Boundary terms in a cluster bound for the periodic Anderson model on the tetragonal lattice of chains at n = 2

Spin-½ electrons move on an infinite three-dimensional lattice. Each site i also has a second orbital, labelled i′. The bond vectors, in the lattice basis, are of two types:
  α (chains): (1,0,0), with t = 1
  β (between chains): (0,1,0), (0,0,1), with t = 0.5
Each site has six bonds.

  H = −Σ_bonds t T_ij + Σ_sites [U₂ d_i′ + ε′ n_i′ − v T_ii′],

with T_ij = Σ_σ (c†_iσ c_jσ + h.c.), n_i = n_i↑ + n_i↓ and d_i = n_i↑ n_i↓. Here U₂ = 4, ε′ = −1 and v = 0.75. There are n = 2 electrons per site, and e is the ground-state energy per site.

Take the cluster 000 001 100, with sites numbered 1 to 3 in that order. Sites are named by position, so 100 is the site at (1,0,0). Which equalities between the means of equivalent operators raise its lower bound on e most, starting from equal weights?

Bounds are rounded outwards (lower ones down, upper ones up). Gaps and percentages come from the printed numbers.

Averaging a ground state over the lattice's symmetries keeps its energy and gives equivalent terms equal means. So if a cluster operator h has the same total coefficient, for each type of term, as one cell of H − μ Σ (n_i + n_i′), then e − 2μ = ⟨h⟩, which is at least the lowest level λ of h over all sectors of particle number and Sᶻ. Each bound has its own best μ, and a cluster's means refer to a mixture of the lowest states of h with the right density. The cluster has the bonds α 13, β 12. Equal weights give
  h = −0.25(T_11′ + T_22′ + T_33′) − (T_12 + T_13) + (4/3)(d_1′ + d_2′ + d_3′) − (1/3)(n_1′ + n_2′ + n_3′) − μ[(1/3)(n_1 + n_1′ + n_2 + n_2′ + n_3 + n_3′)],
and e ≥ −4.1462 at μ ≈ 0.00. The largest sector has 400 states. Some of the means that should agree are (uncertified)
  d_1′ 0.007, d_2′ 0.031, d_3′ 0.031;
  n_1′ 0.992, n_2′ 0.909, n_3′ 0.909;
  T_11′ 0.289, T_22′ 0.916, T_33′ 0.916;
  n_1 1.005, n_2 1.093, n_3 1.093.

Upper bounds come from trial states. Uncorrelated sites, filled at random so as to minimize just the on-site terms, have energy about −1.8860. A Hartree–Fock state in a doubled cell (local spins up to 0.44 per orbital, hardly any net spin) gives e ≤ −2.6817. Separate rods holding 1/2 of the bonds, in matrix-product states of bond dimension 50, give e ≤ −2.5653. A gap is the distance from a lower bound to −2.6817, relative to the energy −1.8860 + 2.6817 = 0.7957 gained over the uncorrelated sites.

If operators F and G are equivalent in the lattice, a multiple of F − G may be added to h, and the best one forces ⟨F⟩ = ⟨G⟩. We write S_i for the spin at i, X_ij = Σ_σ (c†_iσ c_jσ + h.c.) n_i,−σ and Y_ij = Σ_σ (c†_iσ c_jσ + h.c.)(n_i,−σ − n_j,−σ)². For the five types of operator whose means disagree most, among simple ones on up to three orbitals, imposing just the most violated relation gives
  n_1′ T_22′ − n_2′ T_11′, with mean 0.645: e ≥ −4.1123;
  n_1′ T_33′ − n_3′ T_11′, with mean 0.645: e ≥ −4.1123;
  T_22′ − T_11′, with mean 0.627: e ≥ −4.1113;
  n_1 T_22′ − n_2 T_11′, with mean 0.602: e ≥ −4.1199;
  n_1 T_33′ − n_3 T_11′, with mean 0.602: e ≥ −4.1199.
Each step below makes such trials and keeps the best, reoptimizing all coefficients. An arrow is a translation, and ~ another symmetry.
step | F | G | their sites | ⟨F⟩, ⟨G⟩ before | both after | lower bound | its rise as a share of the starting gap
1 | T_22′ | T_11′ | 001 → 000 | 0.916, 0.289 | 0.387 | −4.1113 | 2.4%
2 | T_33′ | T_11′ | 100 → 000 | 1.195, 0.387 | 0.563 | −4.0400 | 4.9%
3 | n_3′ S_1·S_1′ | n_1′ S_3·S_3′ | 100 000 ~ 000 100 | −0.040, −0.255 | −0.047 | −4.0188 | 1.4%
4 | n_2′ S_1·S_1′ | n_1′ S_2·S_2′ | 001 000 ~ 000 001 | −0.047, −0.315 | −0.053 | −3.9958 | 1.6%
5 | n_1′ n_2 | n_1 n_2′ | 000 001 ~ 000 001 | 1.031, 0.950 | 0.987 | −3.9939 | 0.1%
6 | X_1′2 | X_2′1 | 000 001 ~ 001 000 | 0.120, 0.046 | 0.064 | −3.9921 | 0.1%
7 | X_12′ | X_21′ | 000 001 ~ 001 000 | 0.004, −0.126 | 0.003 | −3.9909 | 0.1%
8 | X_1′3 | X_3′1 | 000 100 ~ 100 000 | 0.132, 0.039 | 0.083 | −3.9861 | 0.3%
9 | T_13′ | T_1′3 | 000 100 ~ 000 100 | 0.029, −0.093 | −0.009 | −3.9810 | 0.3%
10 | T_12′ | T_1′2 | 000 001 ~ 000 001 | 0.026, −0.122 | −0.030 | −3.9678 | 0.9%
11 | Y_33′ | Y_11′ | 100 → 000 | 0.302, 0.241 | 0.241 | −3.9677 | 0.01%
12 | d_3 | d_1 | 100 → 000 | 0.294, 0.255 | 0.259 | −3.9672 | 0.03%

Steps 3, 4, 5, 6, 7, 8, 9, 10, 11 and 12 bring in operators that h did not contain. Rounded to three decimals, the final certificate, at μ = 0.086, adds to h
  0.141(T_22′ − T_11′) + 0.122(T_33′ − T_11′) + 0.064(n_3′ S_1·S_1′ − n_1′ S_3·S_3′) + 0.083(n_2′ S_1·S_1′ − n_1′ S_2·S_2′) + 0.023(n_1′ n_2 − n_1 n_2′) + 0.281(X_1′2 − X_2′1) − 0.001(X_12′ − X_21′) + 0.279(X_1′3 − X_3′1) + 0.138(T_13′ − T_1′3) + 0.14(T_12′ − T_1′2) + 0.035(Y_33′ − Y_11′) + 0.028(d_3 − d_1).
With 0, 1, 2, … electrons the lowest levels are about 0.00, −1.64, −3.27, −3.70, −4.103, −4.139, −4.139, −4.139, −3.67, −2.72, −1.74, −0.08, 1.66. The proved minimum gives e ≥ −4.1395 + 0.086 × 2 = −3.9675. A separate certificate, not shown, has less rounded coefficients, and its own minimum over all particle numbers gives −3.9672.

Optimizing the weights of H's terms imposes 8 relations and gives −4.0132. Whole families (on any orbitals, primed or not), with P_ij = c†_i↑ c†_i↓ c_j↓ c_j↑ + h.c., S_ij = ½ c†_i σ c_j + h.c. (σ being the Pauli matrices) and R_kij = c†_k↑ c†_k↓ (c_i↓ c_j↑ + c_j↓ c_i↑) + h.c., add to that:
family | more relations | lower bound | share of that gap closed
+ S_i·S_j | 5 | −3.9886 | 1.8%
+ n_k S_i·S_j | 18 | −3.9888 | 1.8%
+ X_ij | 16 | −3.9954 | 1.3%
+ P_ij | 5 | −4.0028 | 0.8%
+ d_k S_i·S_j | 18 | −4.0033 | 0.7%
+ n_i n_j | 5 | −4.0048 | 0.6%
+ n_k n_i n_j | 6 | −4.0052 | 0.6%
+ d_k T_ij | 18 | −4.0058 | 0.6%
+ Y_ij | 5 | −4.0074 | 0.4%
+ n_i d_j | 16 | −4.0074 | 0.4%
+ n_k T_ij | 18 | −4.0083 | 0.4%
+ T_ij | 3 | −4.0098 | 0.3%
+ d_i d_j | 5 | −4.0106 | 0.2%
+ R_kij | 18 | −4.0117 | 0.1%
+ d_i | 2 | −4.0121 | 0.1%
+ the families on up to two orbitals together | 62 | −3.9641 | 3.7%
The first eight families' largest mismatches at the optimized weights are S_1·S_1′ −0.048 against S_2·S_2′ −0.224; n_2 S_1·S_1′ −0.049 against n_1 S_2·S_2′ −0.232; X_1′2 0.108 against X_2′1 0.000; P_12′ 0.000 against P_1′2 −0.012; d_2 S_1·S_1′ −0.002 against d_1 S_2·S_2′ −0.059; n_1 n_3′ 0.999 against n_1′ n_3 0.986; n_1 n_2 n_2′ 0.778 against n_1 n_1′ n_2 0.749; d_1 T_22′ 0.133 against d_2 T_11′ 0.108.
The family S_k·S_ij, with 18 relations, gains next to nothing alone and has no row. The last row took 9 s from a warm start, and the twelve chosen relations reach 98% of its gain over their starting point.

The gap 1.2824 of the best bound splits among the terms of H by the difference of their uncertified means:
term | coefficient per site | mean in the bound | in the best trial state | part of the gap
d_i′ | 4 | 0.0115 | 0.0264 | 0.060
n_i′ | −1 | 0.9859 | 0.9399 | 0.046
T_ii′ | −0.75 | 0.3998 | 0.6945 | −0.221
T_ij on α bonds | −1 | 1.3621 | 0.9639 | 0.398
T_ij on β bonds | −1 | 1.3621 | 0.3629 | 0.999

Result: −3.9641 ≤ e ≤ −2.6817, a gap of 161%. The lower bound comes from adding the families on up to two orbitals together, by a separate certificate that is not shown.